Bottom of the lowest band, from local energies, in a tetragonal lattice with space group P4₂2₁2

A particle in the infinite continuum has H = −∇² + V, where

V = −0.6 C₁ − 0.8 C₂ + 2 C₃
C₁ = cos x cos z + cos y cos z
C₂ = cos x sin 2z − cos y sin 2z
C₃ = sin x sin y cos z

The coordinates are the phases bᵢ·r of the cell's reciprocal basis, so ∇² = ∂x² + ∂y² + 0.25∂z², with energies in units of ħ²b₁²/2m. Reciprocal vectors G = (h, j, l) have integer entries, and |G|² = h² + j² + 0.25l². Bound the least energy E₀, which is measured from V's mean.

Bounds are rounded outwards (lower ones down, upper ones up). Percentages come from the printed numbers.

Term by term V ≥ −(0.6×2 + 0.8×2 + 2×1) = −4.8, and subdividing the cell proves V ≥ v = −2.19. To improve on E₀ ≥ −2.19, write H = (∇ + ∇S)†·(∇ + ∇S) + ε, with S real and periodic. Here ε = V + ∇²S − |∇S|² is the local energy of exp(−S). The first term is nonnegative and annihilates exp(−S), so min ε ≤ E₀ ≤ max ε (Barta).

Build S from C₁, C₂ and C₃. Each symmetrized wave C below has −∇²C = tC, so its coefficient in ∇Cᵢ·∇Cⱼ is that in CᵢCⱼ times (tᵢ + tⱼ − t)/2.

wave | t | size at most
C₁ | 1.25 | 2
C₂ | 2 | 2
C₃ | 2.25 | 1
C₄ = cos 2z | 1 | 1
C₅ = cos x cos y | 2 | 1
C₆ = cos x cos y cos 2z | 3 | 1
C₇ = cos 2x + cos 2y | 4 | 2
C₈ = cos 4z | 4 | 1
C₉ = cos 2x sin z − cos 2y sin z | 4.25 | 2
C₁₀ = sin 2x sin y + sin x sin 2y | 5 | 2
C₁₁ = cos 2x cos 2z + cos 2y cos 2z | 5 | 2
C₁₂ = sin 2x sin y sin z − sin x sin 2y sin z | 5.25 | 2
C₁₃ = sin 2x sin y cos 2z + sin x sin 2y cos 2z | 6 | 2
C₁₄ = cos x cos y cos 4z | 6 | 1
C₁₅ = cos 2x sin 3z − cos 2y sin 3z | 6.25 | 2
C₁₆ = sin 2x sin y sin 3z − sin x sin 2y sin 3z | 7.25 | 2
C₁₇ = cos 2x cos 2y | 8 | 1
C₁₈ = cos 2x cos 4z + cos 2y cos 4z | 8 | 2
C₁₉ = cos 2x cos 2y cos 2z | 9 | 1

C₁² = 1/2 + (1/2) C₄ + C₅ + C₆ + (1/4) C₇ + (1/4) C₁₁, so |∇C₁|² = 5/8 + (3/8) C₄ + (1/4) C₅ − (1/4) C₆ − (3/16) C₇ − (5/16) C₁₁
C₁C₂ = (1/4) C₉ + (1/4) C₁₅, so ∇C₁·∇C₂ = −(1/8) C₉ − (3/8) C₁₅
C₁C₃ = (1/4) C₁₀ + (1/4) C₁₃, so ∇C₁·∇C₃ = −(3/16) C₁₀ − (5/16) C₁₃
C₂² = 1/2 − C₅ + (1/4) C₇ − (1/2) C₈ + C₁₄ − (1/4) C₁₈, so |∇C₂|² = 1 − C₅ − C₁₄ + (1/2) C₁₈
C₂C₃ = (1/4) C₁₂ + (1/4) C₁₆, so ∇C₂·∇C₃ = −(1/8) C₁₂ − (3/8) C₁₆
C₃² = 1/8 + (1/8) C₄ − (1/8) C₇ − (1/8) C₁₁ + (1/8) C₁₇ + (1/8) C₁₉, so |∇C₃|² = 9/32 + (7/32) C₄ − (1/32) C₇ + (1/32) C₁₁ − (7/32) C₁₇ − (9/32) C₁₉

For S = s₁C₁ + s₂C₂ + s₃C₃, ε has mean −0.625 s₁² − s₂² − 0.28125 s₃², and its terms include C₁ times −0.6 − 1.25 s₁, C₂ times −0.8 − 2 s₂ and C₃ times 2 − 2.25 s₃.

The coefficients −0.48, −0.4 and 8/9 would make ∇²S cancel V. Tuned for a term-by-term estimate, S = −0.2 C₁ − 0.3 C₂ + 0.62 C₃ gives
ε = −0.2231125 − 0.35 C₁ − 0.2 C₂ + 0.605 C₃ − 0.0990875 C₄ + 0.08 C₅ + 0.01 C₆ + 0.0195125 C₇ + 0.015 C₉ − 0.0465 C₁₀ + 0.0004875 C₁₁ − 0.0465 C₁₂ − 0.0775 C₁₃ + 0.09 C₁₄ + 0.045 C₁₅ − 0.1395 C₁₆ + 0.0840875 C₁₇ − 0.045 C₁₈ + 0.1081125 C₁₉.
The waves add up to at most 3.0463 in size, so E₀ ≥ −3.270, which is no better than v.

Tuned for the true minimum, S = −0.29 C₁ − 0.26 C₂ + 0.63 C₃ gives
ε = −0.231790625 − 0.2375 C₁ − 0.28 C₂ + 0.5825 C₃ − 0.118359375 C₄ + 0.046575 C₅ + 0.021025 C₆ + 0.028171875 C₇ + 0.01885 C₉ − 0.0685125 C₁₀ + 0.013878125 C₁₁ − 0.04095 C₁₂ − 0.1141875 C₁₃ + 0.0676 C₁₄ + 0.05655 C₁₅ − 0.12285 C₁₆ + 0.086821875 C₁₇ − 0.0338 C₁₈ + 0.111628125 C₁₉.
At (0, π/2, 0), ε ≈ −0.786, and subdivision proves −0.813 ≤ ε ≤ 0.68 everywhere.

Since min ε is concave in S, it can be maximized numerically, and then proved by subdivision. The listed waves join S in order of their terms' sizes in the last ε above. The shortfall is measured from the upper end of −0.4865 ≤ E₀ ≤ −0.4864, which Ritz's method and a Schur complement give in 542 fully symmetric functions (the ground state is positive, so it has that symmetry).

waves in S | rounded coefficients of C₁, C₂, C₃ | E₀ ≥ | relative shortfall | time
C₁, C₂ and C₃ | −0.29, −0.25, 0.63 | −0.813 | 67% | 0.3 s
+ C₁₃, C₁₆ | −0.30, −0.25, 0.63 | −0.805 | 66% | 1.2 s
+ C₄, C₁₀, C₁₅ | −0.36, −0.29, 0.72 | −0.692 | 42% | 0.5 s
+ C₁₂, C₁₄, C₁₇, C₁₈, C₁₉ | −0.37, −0.31, 0.76 | −0.611 | 26% | 0.6 s
+ C₅, C₆, C₇, C₈, C₉, C₁₁ | −0.35, −0.31, 0.77 | −0.576 | 18% | 0.8 s
+ 19 more from the previous row's ε | −0.38, −0.34, 0.82 | −0.530 | 9.0% | 1.3 s

Second-order perturbation theory gives −0.6²×(1/2)/1.25 − 0.8²×(1/2)/2 − 2²×(1/8)/2.25 ≈ −0.5262, which is provably too low, by about 8.2% of |E₀|.

Scale V by λ, and compare the first row's bound and relative shortfall with those of the Schur complement on the 6 functions of least t, which lowers λV among the rest to a floor proved afresh for each λ. Barta's bounds use the unrounded coefficients.

λ | E₀ at most | floor of λV | rounded coefficients in S | Barta | Schur
0.25 | −0.032744 | −0.546 | −0.11, −0.091, 0.21 | −0.0793 (142%) | −0.032768 (0.073%)
1 | −0.4864 | −2.19 | −0.29, −0.25, 0.63 | −0.813 (67%) | −0.511 (5.1%)
4 | −4.52 | −8.73 | −0.61, −0.57, 1.5 | −5.37 (19%) | −6.86 (52%)
16 | −26.0 | −34.9 | −1.2, −1.2, 3.3 | −27.6 (6.2%) | −39.0 (50%)

Barta's bound is the higher only at λ = 4 and 16.